Blume–Capel model on the checkerboard lattice, with J₁, J₂, J₂′, J₃, h and D

The infinite checkerboard lattice consists of the integer points (x, y) with x + y odd, with metric R² = x² + y². Only symmetries that also keep the grid of points with x and y both even count. Each site has a spin S = 0 or ±1, and H = Σ J SᵢSⱼ + Σ D Sᵢ² − Σ h Sᵢ, counting each pair once, with couplings labelled by symmetry class.

class | R² | example | pairs per site
1 | 2 | (1,0) to (0,1) | 2
2 | 4 | (−1,0) to (1,0) | 1
2′ | 4 | (0,1) to (2,1) | 1
3 | 8 | (−1,0) to (1,2) | 2

Bound the ground-state energy per site, E₀, for (J₁, J₂, J₂′, J₃, h, D) = (8, −4, 6, 2, 24, 13), (4, 2, 2, 1, 5, 4), (4, 2, 1, 1, 18, −1) and (6, 1, 2, 1, 9, 6).

With spatial averages M = ⟨S⟩, Q = ⟨S²⟩ and C = ⟨SᵢSⱼ⟩, the energy per site is E = 2J₁C₁ + J₂C₂ + J₂′C₂′ + 2J₃C₃ − hM + DQ. An inequality that holds in every state of a small cluster can be averaged over all the cluster's symmetry images. That makes it a linear constraint on these moments in any configuration, periodic or not. Below, a, b, c, … are the values on a cluster's sites, in order, and brackets give the classes of their pairs. Each step adds a constraint that the last optimum violates, and minimizes E again. The steps were picked from a wider search, with the final certificate known.

For (8, −4, 6, 2, 24, 13), E = −24M + 13Q + 16C₁ − 4C₂ + 6C₂′ + 4C₃. Term by term, E ≥ −54 at the moments (M, Q, C₁, C₂, C₂′, C₃) = (1, 0, −1, 1, −1, −1).
On the site a (1,0), the integer N = a has ⟨N⟩ = M and ⟨N²⟩ = Q, so N(N−1) ≥ 0 gives L₁ = −M + Q ≥ 0. It was −1 at the last optimum; now linear programming gives E ≥ −41 at (1, 1, −1, 1, −1, −1).
On (1,0), (0,1) [in class 1], (a+b)(a+b−1) ≥ 0 gives L₂ = −M + Q + C₁ ≥ 0. It was −1; now E ≥ −25 at (1, 1, 0, 1, −1, −1).
On (0,1), (2,1) [in class 2′], (a+b)(a+b−1) ≥ 0 gives L₃ = −M + Q + C₂′ ≥ 0. It was −1; now E ≥ −19 at (1, 1, 0, 1, 0, −1).
On (−1,0), (1,2) [in class 3], (a+b)(a+b−1) ≥ 0 gives L₄ = −M + Q + C₃ ≥ 0. It was −1; now E ≥ −17 at (0, 1, −1, 1, −1, −1).
On the square a (1,0), b (0,1), c (2,1), d (1,2) [ab, ac, bd, cd in class 1; ad, bc in 2′], N = a+b+c+d has ⟨N⟩ = 4M and ⟨N²⟩ = 4Q + 8C₁ + 4C₂′, so (N−1)(N−2) ≥ 0 gives L₅ = 1 − 6M + 2Q + 4C₁ + 2C₂′ ≥ 0. It was −3; now E ≥ −35/4 at (−3/4, 1/4, −1, 1, −1, −1).
On (−1,0), (1,0), (1,2) [ab in 2; bc in 2′; ac in 3], a² + b² − 2ab + ac − bc ≥ 0 in all 3³ states, so L₆ = 2Q − 2C₂ − C₂′ + C₃ ≥ 0. It was −3/2; now E ≥ −23/4 at (−3/4, 1/4, −1, 1/4, −1, −1).
On the sites of L₅, N = a+b+c+d has ⟨N⟩ = 4M and ⟨N²⟩ = 4Q + 8C₁ + 4C₂′, so N(N−1) ≥ 0 gives L₇ = −M + Q + 2C₁ + C₂′ ≥ 0. It was −2; now E ≥ −9/2 at (1/4, 1, −3/4, 1/4, 3/4, −3/4).
On the sites of L₄, −a − b + ab ≥ −1 in all 3² states, so L₈ = 1 − 2M + C₃ ≥ 0. It was −1/4; now E ≥ −17/4 at (1/4, 3/4, −1/2, 1/4, 1/2, −1/2).
The certificate is E + 17/4 = L₄ + (13/4)L₅ + 2L₆ + (3/2)L₇ + L₈, in which no term is negative. From above, a search of periodic cells suggests S = −1 at (0,1), (0,3); S = 0 at (1,0), (3,0); otherwise S = +1, with periods (4,0), (0,4) (8-site 2×2 cell). Per cell SᵢSⱼ sums to 0 over 16, 6 over 8, −4 over 8 and −8 over 16 pairs, and the moments are (1/4, 3/4, 0, 3/4, −1/2, −1/2), so E₀ = −17/4.
Relative to the ordering energy (a uniformly random configuration’s energy minus this one’s), 26/3 + 17/4 = 155/12, the gap went 385%, 285%, 161%, 114%, 99%, 35%, 12%, 1.9%, 0, and dropping one constraint reopens it to 3.9% (L₄), 52% (L₅), 23% (L₆), 12% (L₇) or 1.9% (L₈). The simpler choice of S = +1 where y ≡ 0 mod 3; otherwise S = 0 (6-site cell) has moments (1/3, 1/3, 0, 1/6, 1/6, 0), so the certificate's nonzero terms are L₆ = 1/6, L₇ = 1/6 and L₈ = 1/3, and it lies 2·(1/6) + (3/2)·(1/6) + 1/3 = 11/12 above the lower bound.

For (4, 2, 2, 1, 5, 4), E = −5M + 4Q + 8C₁ + 2C₂ + 2C₂′ + 2C₃. With L₁ to L₈, E ≥ −6 at (0, 1, −1, −1, 1, −1).
On (0,−1), (1,0), (2,1) [ab, bc in 1; ac in 3], (a+b+c)(a+b+c−1) ≥ 0 gives L₉ = −3M + 3Q + 4C₁ + 2C₃ ≥ 0. It was −3; now E ≥ −3 at (1/4, 1, −3/4, −1, 3/4, 3/8).
On (−1,0), (1,0), (0,1) [ac, bc in 1; ab in 2], (a+b+c)(a+b+c−1) ≥ 0 gives L₁₀ = −3M + 3Q + 4C₁ + 2C₂ ≥ 0. It was −11/4, but (0, 1, −1/4, −1, −1/2, −1) still reaches −3.
On the sites of L₆, (a+b+c)(a+b+c−1) ≥ 0 gives L₁₁ = −3M + 3Q + 2C₂ + 2C₂′ + 2C₃ ≥ 0. It was −2, but (−1/2, 1, −5/8, −1, −1/4, −1) still reaches −3.
On the sites of L₉, (a+b+c)(a+b+c+1) ≥ 0 gives L₁₂ = 3M + 3Q + 4C₁ + 2C₃ ≥ 0. It was −3; now E ≥ −7/3 at (0, 1, −5/12, −2/3, −1/6, −2/3).
On the centred square a (0,−1), b (2,−1), c (1,0), d (0,1), e (2,1) [ac, bc, cd, ce in 1; ad, be in 2; ab, de in 2′; ae, bd in 3], N = a+b+2c+d+e has ⟨N⟩ = 6M and ⟨N²⟩ = 8Q + 16C₁ + 4C₂ + 4C₂′ + 4C₃, so N(N−1) ≥ 0 gives L₁₃ = −3M + 4Q + 8C₁ + 2C₂ + 2C₂′ + 2C₃ ≥ 0. It was −7/3; now E ≥ −4/5 at (2/5, 1, −7/20, −1/5, 2/5, −1/5).
On the sites of L₁₃, N = a+b+2c+d+e has ⟨N⟩ = 6M and ⟨N²⟩ = 8Q + 16C₁ + 4C₂ + 4C₂′ + 4C₃, so (N−1)(N−2) ≥ 0 gives L₁₄ = 1 − 9M + 4Q + 8C₁ + 2C₂ + 2C₂′ + 2C₃ ≥ 0. It was −7/5; now E ≥ −1/3 at (1/6, 5/21, −5/168, −1/21, −1/84, −1/21).
The certificate is E + 1/3 = (2/3)L₁₃ + (1/3)L₁₄. Take S = −1 where 3x − y ≡ 1, 7 mod 24; S = +1 for 3, 5, 11, 21; otherwise S = 0 (24-site cell). Per cell SᵢSⱼ sums to −10 over 48, 2 over 24, 2 over 24 and −4 over 48 pairs, and the moments are (1/6, 1/2, −5/24, 1/12, 1/12, −1/12), so E₀ = −1/3.
Relative to the ordering energy, 8/3 + 1/3 = 3, the gap went 189%, 89%, 89%, 89%, 67%, 16%, 0, and dropping one constraint reopens it to 49% (L₁₃) or 16% (L₁₄). The simpler choice of S = −1 where 2x − y ≡ 0, 2 mod 7; S = 0 for 4, 5; otherwise S = +1 (14-site cell) has moments (1/7, 5/7, −5/14, 1/7, 1/7, −1/14), so the certificate's nonzero term is L₁₄ = 1/7, and it lies (1/3)·(1/7) = 1/21 above the lower bound.

For (4, 2, 1, 1, 18, −1), E = −18M − Q + 8C₁ + 2C₂ + C₂′ + 2C₃. With L₁ to L₁₄, E ≥ −15 at (1, 1, 1/4, −1/2, 1, 1).
On the sites of L₂, (a+b−1)(a+b−2) ≥ 0 gives L₁₅ = 1 − 3M + Q + C₁ ≥ 0. It was −3/4; now E ≥ −235/18 at (7/9, 1, 1/3, −1, 1/6, 5/9).
On (−1,0), (1,0) [in class 2], (a+b)(a+b−1) ≥ 0 gives L₁₆ = −M + Q + C₂ ≥ 0. It was −7/9; now E ≥ −138/11 at (7/11, 1, −1/11, −4/11, 9/11, 3/11).
On the sites of L₂, −a − b + ab ≥ −1 in all 3² states, so L₁₇ = 1 − 2M + C₁ ≥ 0. It was −4/11; now E ≥ −239/22 at (6/11, 1, 1/11, −5/11, −1/22, 1/11).
On the square a (0,−1), b (−1,0), c (1,0), d (0,1) [ab, ac, bd, cd in 1; ad, bc in 2], N = a+b+c+d has ⟨N⟩ = 4M and ⟨N²⟩ = 4Q + 8C₁ + 4C₂, so (N−1)(N−2) ≥ 0 gives L₁₈ = 1 − 6M + 2Q + 4C₁ + 2C₂ ≥ 0. It was −9/11; now E ≥ −41/4 at (3/4, 1, 1/2, −1/4, −1/4, 1/2).
On the centred square a (0,−1), b (2,−1), c (1,0), d (0,1), e (2,1), add these lines, whose means follow the arrows:
  −2(a + b + c + d + e) → −10M
  ac + bc + cd + ce → 4C₁
  ad + be → 2C₂
  ab + de → 2C₂′
  ae + bd → 2C₃
Over 3⁵ states the least sum is −4, so L₁₉ = 2 − 5M + 2C₁ + C₂ + C₂′ + C₃ ≥ 0. It was −3/4; now E ≥ −19/2 at (3/4, 1, 1/2, −1/4, 1/2, 1/2).
The certificate is E + 19/2 = L₈ + 4L₁₇ + (1/2)L₁₈ + L₁₉ + 2(1 − Q). Take S = −1 at (3,0), (−2,1), (0,1), (3,2); otherwise S = +1, with periods (4,4), (4,−4) (16-site 2√2×2√2 cell). Per cell SᵢSⱼ sums to 0 over 32, 0 over 16, 8 over 16 and 0 over 32 pairs, and the moments are (1/2, 1, 0, 0, 1/2, 0), so E₀ = −19/2.
Relative to the ordering energy, −2/3 + 19/2 = 53/6, the gap went 62%, 40%, 34%, 15%, 8.5%, 0, and dropping one constraint reopens it to 5.7% (L₈), 16% (L₁₇), 5.7% (L₁₈) or 8.5% (L₁₉). The simpler choice of S = −1 where y ≡ 0 mod 3; otherwise S = +1 (6-site cell) has moments (1/3, 1, −1/3, 1/3, 1/3, −1/3), so the certificate's nonzero term is L₁₈ = 1/3, and it lies (1/2)·(1/3) = 1/6 above the lower bound.

For (6, 1, 2, 1, 9, 6), E = −9M + 6Q + 12C₁ + C₂ + 2C₂′ + 2C₃. With L₁ to L₁₉, E ≥ −5/2 at (0, 1, −1, 1/2, 1, 1/2).
On the sites of L₁₈, N = a+b+c+d has ⟨N⟩ = 4M and ⟨N²⟩ = 4Q + 8C₁ + 4C₂, so N(N−1) ≥ 0 gives L₂₀ = −M + Q + 2C₁ + C₂ ≥ 0. It was −1/2; now E ≥ −25/13 at (1/13, 1, −11/13, 10/13, 10/13, 4/13).
On the straight row a (−1,−2), b (0,−1), c (1,0), d (2,1), e (3,2), add:
  −(a + e) − 2(b + c + d) → −8M
  2(b² + c² + d²) → 6Q
  4(bc + cd) + 2(ab + de) → 12C₁
  2bd + ac + ce → 4C₃
Over 3⁵ states the least sum is −2, so L₂₁ = 1 − 4M + 3Q + 6C₁ + 2C₃ ≥ 0. It was −10/13; now E ≥ −3/2 at (1/4, 5/8, −3/8, 3/8, 3/8, 3/16).
On a (0,−1), b (−1,0), c (1,0), d (0,1), e (2,1), f (1,2), add:
  −3(a + b + e + f) − 5(c + d) → −22M
  3(c² + d²) + a² + b² + e² + f² → 10Q
  4(ac + bd + ce + df) + 2cd + ab + ef → 20C₁
  ad + bc → 2C₂
  cf + de → 2C₂′
  2(ae + bf) → 4C₃
Over 3⁶ states the least sum is −4, so L₂₂ = 2 − 11M + 5Q + 10C₁ + C₂ + C₂′ + 2C₃ ≥ 0. It was −1/4; now E ≥ −7/5 at (1/5, 3/5, −2/5, 2/5, 2/5, 1/5).
The certificate is E + 7/5 = (8/5)L₇ + (3/5)L₂₀ + (3/5)L₂₁ + (2/5)L₂₂. Take S = −1 where y ≡ 0 mod 5; S = +1 for 1, 4; otherwise S = 0 (10-site cell). Per cell SᵢSⱼ sums to −8 over 20, 4 over 10, 4 over 10 and 4 over 20 pairs, which matches the optimum, so E₀ = −7/5.
Relative to the ordering energy, 4 + 7/5 = 27/5, the gap went 20%, 9.7%, 1.9%, 0, and dropping one constraint reopens it to 16% (L₇), 1.9% (L₂₀), 8.5% (L₂₁) or 1.9% (L₂₂). For general couplings the multipliers are D − J₂ − J₂′ − 3J₃ on L₂, (2J₁ − J₂ + 9J₂′ − J₃ − 2h + D)/10 on L₇, (J₂ + J₂′ + 3J₃ + D − 2J₁)/2 on L₉, (2J₁ + 9J₂ − J₂′ − J₃ − 2h + D)/10 on L₂₀, (6J₁ − 3J₂ − 3J₂′ − 3J₃ − h − 2D)/5 on L₂₁ and (J₂ + J₂′ + J₃ + 2h − 2J₁ − D)/10 on L₂₂. Varying h alone, the proof holds for 7 ≤ h ≤ 12. Below 7 the structure is beaten by S = −1 where x ≡ 1 mod 2; otherwise S = +1 (2-site cell), with moments (0, 1, −1, 1, 1, 1).

The searches whose results were kept took 0.8 s.